How much do the electrons of Bi³¹⁺ repel?

Bi³¹⁺ (tellurium-like bismuth) has 52 electrons and a fixed nucleus, with H = Σᵢ(−½∇ᵢ² − 83/rᵢ) + W (continuum, nonrelativistic, atomic units), where W sums 1/rᵢⱼ over 1326 pairs. Bound ⟨W⟩ and ⟨Σ1/rᵢ⟩ in an exact ground state, of energy E.

Bounds are rounded outwards (lower ones down, upper ones up). The gap and percentages come from the printed numbers.

The Hartree–Fock determinant [Kr] 4d¹⁰ 4f⁶ ⁷F gives E ≤ −19616. So for any number t, a lower bound L on H + tW gives, in the ground state, t⟨W⟩ ≥ L − E ≥ L + 19616. Smearing the 52 electrons to Gaussians of width s lowers their repulsion, and their difference from a screening charge (charges q shaped like exp(−r²/a²)) has a positive Coulomb energy. Dropping that square gives Onsager's inequality W ≥ Σᵢu(rᵢ) − D, with u(r) = maxₛ[Σq erf(r/√(a² + s²))/r − 1/(√(2π)s)] and D = ΣΣqq′/√(π(a² + a′²)). That leaves independent electrons, whose lowest levels we add up. At t = 0, (q, a) = (1.6, 0.017), (5.4, 0.049), (15.8, 0.12), (29.2, 0.33) gives D ≤ 5499.69 (the unrounded sum of self-energies near 60.1, 237, 830, 1031 and cross terms near 188, 235, 160, 743, 533, 1483). At a few radii, with one term for each Gaussian and the smeared electron's self-energy last, adding the terms as rounded:

r | best s | u(r) | screened charge 83 − ru
0.01 | 0.012 | 81 + 119 + 147 + 100 − 33 = 414 | 78.9
0.02 | 0.015 | 63 + 113 + 146 + 100 − 27 = 395 | 75.1
0.05 | 0.024 | 31.5 + 86.9 + 138.0 + 98.8 − 16.6 = 338.6 | 66.1
0.1 | 0.038 | 16.0 + 52.8 + 116.7 + 96.3 − 10.5 = 271.3 | 55.9
0.2 | 0.065 | 8.0 + 27.0 + 76.0 + 87.5 − 6.1 = 192.4 | 44.5
0.5 | 0.15 | 3.20 + 10.80 + 31.59 + 55.42 − 2.66 = 98.35 | 33.8
1 | 0.39 | 1.60 + 5.40 + 15.79 + 29.04 − 1.02 = 50.81 | 32.2

Lower bounds on the filled levels of −½∇² − 83/r + u are 1s² −3046.48, 2s² −553.75, 2p⁶ −536.87, 3s² −165.31, 3p⁶ −156.95, 3d¹⁰ −140.86, 4s² −65.66, 4p⁶ −61.85, 4d¹⁰ −54.72, 4f⁶ −45.31, so E ≥ −14424.08 − 5499.69 ≥ −19924. That gap, 308 or 1.6% of the upper bound's size, gets divided by t, so t can't be small, while a large t distorts the atom.

The ground state's kinetic energy is |E| (virial theorem), so rescaling it gives the sharper 2|E| − t⟨W⟩ ≤ 2√(|E||L|). As |E| − √(|E||L|) grows with |E| here, 19616 may stand for |E|. The table shows both versions.

t | L | ⟨W⟩, plain | ⟨W⟩, rescaled
−1 | −25834 | ≤ 6218 | ≤ 5791
−0.95 | −25501 | ≤ 6195 | ≤ 5789
−0.7 | −23893 | ≤ 6110 | ≤ 5809
−0.5 | −22677 | ≤ 6122 | ≤ 5901
−0.3 | −21526 | ≤ 6367 | ≤ 6219
−0.15 | −20706 | ≤ 7267 | ≤ 7169
0.1 | −19425 | ≥ 1910 | ≥ 1914
0.2 | −18944 | ≥ 3360 | ≥ 3389
0.3 | −18482 | ≥ 3780 | ≥ 3836
0.5 | −17631 | ≥ 3970 | ≥ 4075
0.7 | −16868 | ≥ 3925 | ≥ 4073
1 | −15902 | ≥ 3714 | ≥ 3908

At t = −0.95, with u and D multiplied by 0.05, (q, a) = (1.7, 0.017), (7.2, 0.05), (16.9, 0.12), (26.4, 0.24) gives 0.05D ≤ 356.82 (the unrounded sum of self-energies near 3.39, 20.7, 47.5, 57.9 and cross terms near 13.1, 13.4, 10.5, 52.8, 43.7, 93.8) and, per electron, the lower bounds 1s² −3420.92, 2s² −842.88, 2p⁶ −841.83, 3s² −369.78, 3p⁶ −369.19, 3d¹⁰ −368.10, 4s² −206.30, 4p⁶ −205.96, 4d¹⁰ −205.36, 4f⁶ −204.59, so H + tW ≥ −25143.78 − 356.82 ≥ −25501. Hence ⟨W⟩ ≤ 2(19616 − √(19616 × 25501))/(−0.95) ≤ 5789.

At t = 0.5, with u and D multiplied by 1.5, (q, a) = (2, 0.019), (7.7, 0.06), (18.7, 0.17), (22.3, 0.54) gives 1.5D ≤ 6556.80 (the unrounded sum of self-energies near 126, 591, 1231, 551 and cross terms near 414, 370, 140, 1352, 535, 1247) and, per electron, the lower bounds 1s² −2909.05, 2s² −455.20, 2p⁶ −431.84, 3s² −100.15, 3p⁶ −89.83, 3d¹⁰ −70.11, 4s² −22.89, 4p⁶ −19.01, 4d¹⁰ −12.08, 5s² −6.33, 5p⁴ −5.24, so H + tW ≥ −11074.18 − 6556.80 ≥ −17631. Hence ⟨W⟩ ≥ 2(19616 − √(19616 × 17631))/0.5 ≥ 4075.

So 4075 ≤ ⟨W⟩ ≤ 5789, around the determinant's 5304. The width is 32% of that value and 5.6 times the energy gap, and rescaling removed 20% of the plain interval. The virial theorem also gives 83⟨Σ1/rᵢ⟩ = ⟨W⟩ + 2|E|, so ⟨Σ1/rᵢ⟩ is between (4075 + 39232)/83 ≥ 521 and (5789 + 39848)/83 ≤ 550. The determinant has 2 × 82.5 + 2 × 19.5 + 6 × 19.5 + 2 × 7.6 + 6 × 7.6 + 10 × 7.5 + 2 × 3.5 + 6 × 3.5 + 10 × 3.3 + 6 × 3.1 ≈ 536, subshell by subshell. The ratio of repulsion to nuclear attraction, ⟨W⟩/(⟨W⟩ + 2|E|), lies between 0.092 and 0.129.